Moment bounds for a ligand-bridged pair of ions of spin 1 and 3/2, with an extra electron

The cluster has six orbitals and eight electrons, with model parameters in eV:
- ion A: orbitals d₁ and d₂ at ε = −7; U = 6, J = 1
- ligand L: orbital p at ε = 0; no interaction
- ion B: orbitals d₁, d₂ and d₃ at ε = −11; U = 6, J = 1
Each atom has Σ εᵢnᵢ + U Σ nᵢ↑nᵢ↓, plus Kanamori's (U − 5J/2)nᵢnⱼ − 2J Sᵢ·Sⱼ + J(c†ᵢ↑c†ᵢ↓cⱼ↓cⱼ↑ + h.c.) for each pair of its orbitals. The hopping −t Σσ (c†ᵢσ cⱼσ + h.c.) has t = 1.2 for A(d₁)–L(p) and B(d₁)–L(p).

E(S) is this finite model's lowest energy with total spin S, measured from −32 eV, the rounded minimum without hopping. Do high-degree operators on single atoms or bilinears between atoms give the better lower bound?

Bounds are rounded outwards (lower ones down, upper ones up). Gaps and percentages come from the printed numbers.

Writing n(s) for n electrons with spin s, the interacting atoms have these lowest energies at and near their fillings:
- A: 1(1/2) at −7; 2(0) at −9; 2(1) at −11; 3(1/2) at −8
- B: 3(1/2) at −21; 3(3/2) at −24; 4(0) at −19; 4(1) at −21; 5(1/2) at −15

Without hopping, a lowest state has 2(1) on A, 2(0) on L and 4(1) on B, at −11 − 21. With it, numerical eigenvectors give E(0) ≤ −0.7442, E(1) ≤ −0.7575 and E(2) ≤ −0.7649. For certified lower bounds we minimize ⟨H⟩ over symmetric moments that make ⟨X†Y⟩ positive semidefinite for X and Y in one list for the whole cluster, in a state annihilated by Σnᵢ − 8, by the total Sᶻ − S and S⁺, and by operators that lead to an impossible sector. The list always has 1, c, c† and the bilinears within each atom.

One route adds the bilinears between atoms, which gives the D, Q and G conditions. The other makes each interacting atom's density matrix positive, and adds the spin-½ parts of its cubic operators c†cc and quintic ones c†c†ccc, with adjoints, in which just one orbital, a hopping one, appears an odd number of times. For example, with A's orbitals numbered in order, the commutator of c₁↑ with that atom's energy is −7c₁↑ + 6n₁↓c₁↑ + 3n₂↑c₁↑ + 4n₂↓c₁↑ − S⁻₂c₁↓ + c†₁↓c₂↓c₂↑. Spin dressing adds Sᶻc↑ + S⁻c↓, with an ion's spin and another atom's hopping electron.

constraints | moments for each S | seconds | E(0) ≥ | E(1) ≥ | E(2) ≥ | gap/|E(1)|
atomic density matrices | 68, 129, 129 | 0.4 | −1.530 | −1.407 | −0.7650 | 86%
those + cubic | 100, 193, 193 | 0.9 | −1.007 | −1.000 | −0.7650 | 32%
those + cubic + quintic | 224, 441, 441 | 2.9 | −0.953 | −0.946 | −0.7650 | 25%
DQG | 79, 170, 170 | 0.4 | −0.7847 | −1.309 | −0.7650 | 73%
DQG + atomic density matrices | 101, 213, 213 | 0.9 | −0.7616 | −0.936 | −0.7650 | 24%
both routes | 241, 493, 493 | 2.8 | −0.7506 | −0.8503 | −0.7650 | 12%
both + spin dressing | 309, 648, 648 | 5.5 | −0.7458 | −0.7897 | −0.7650 | 4.3%

For the triplet, which hopping takes down to −0.758 eV, DQG leaves 2.9 times the gap that the atomic route does. The trial states put the triplet 7.4 meV above the quintet, but the best bracket on E(1) is 32.2 meV wide, so the table doesn't prove that order. These are some uncertified optimal moments for S = 1, each rounded on its own, where a hop is Σσ (c†c + h.c.).

mean of | first row | with cubic | DQG | last row | trial state, symmetrized
electrons in A(d₁) | 1.017 | 1.186 | 1.263 | 1.144 | 1.013
electrons in A(d₂) | 1.629 | 1.512 | 1.263 | 1.560 | 1.996
electrons in L(p) | 1.674 | 1.724 | 1.883 | 1.804 | 1.804
electrons in B(d₁) | 1.355 | 1.240 | 1.067 | 1.202 | 1.187
electrons in B(d₂) | 1.163 | 1.169 | 1.262 | 1.145 | 1.000
spin squared on A | 1.193 | 1.096 | 1.289 | 1.094 | 0.696
spin squared on B | 2.526 | 2.710 | 2.664 | 2.875 | 3.417
hop A(d₁)–L(p) | 1.119 | 0.812 | 0.425 | 0.632 | 0.577
hop L(p)–B(d₁) | 0.896 | 0.771 | 0.513 | 0.646 | 0.719
spin product of A and B | −0.752 | −0.865 | −0.976 | −0.985 | −1.062

Scaling every hopping changes the comparison as follows, leaving out S = 2 (within 1 meV throughout).

S | factor | E(S) ≤ | with cubic | gap | DQG | gap
0 | 0.25 | −0.04516 | −0.0640 | 42% | −0.04605 | 2.0%
0 | 0.5 | −0.1823 | −0.2637 | 45% | −0.1907 | 4.6%
0 | 2 | −2.8530 | −3.437 | 20% | −2.9376 | 3.0%
0 | 4 | −8.7472 | −9.526 | 8.9% | −8.8143 | 0.77%
1 | 0.25 | −0.0468 | −0.0696 | 49% | −0.785 | 1577%
1 | 0.5 | −0.1831 | −0.2706 | 48% | −0.889 | 386%
1 | 2 | −2.9422 | −3.310 | 13% | −3.0399 | 3.3%
1 | 4 | −8.8792 | −9.241 | 4.1% | −8.8888 | 0.11%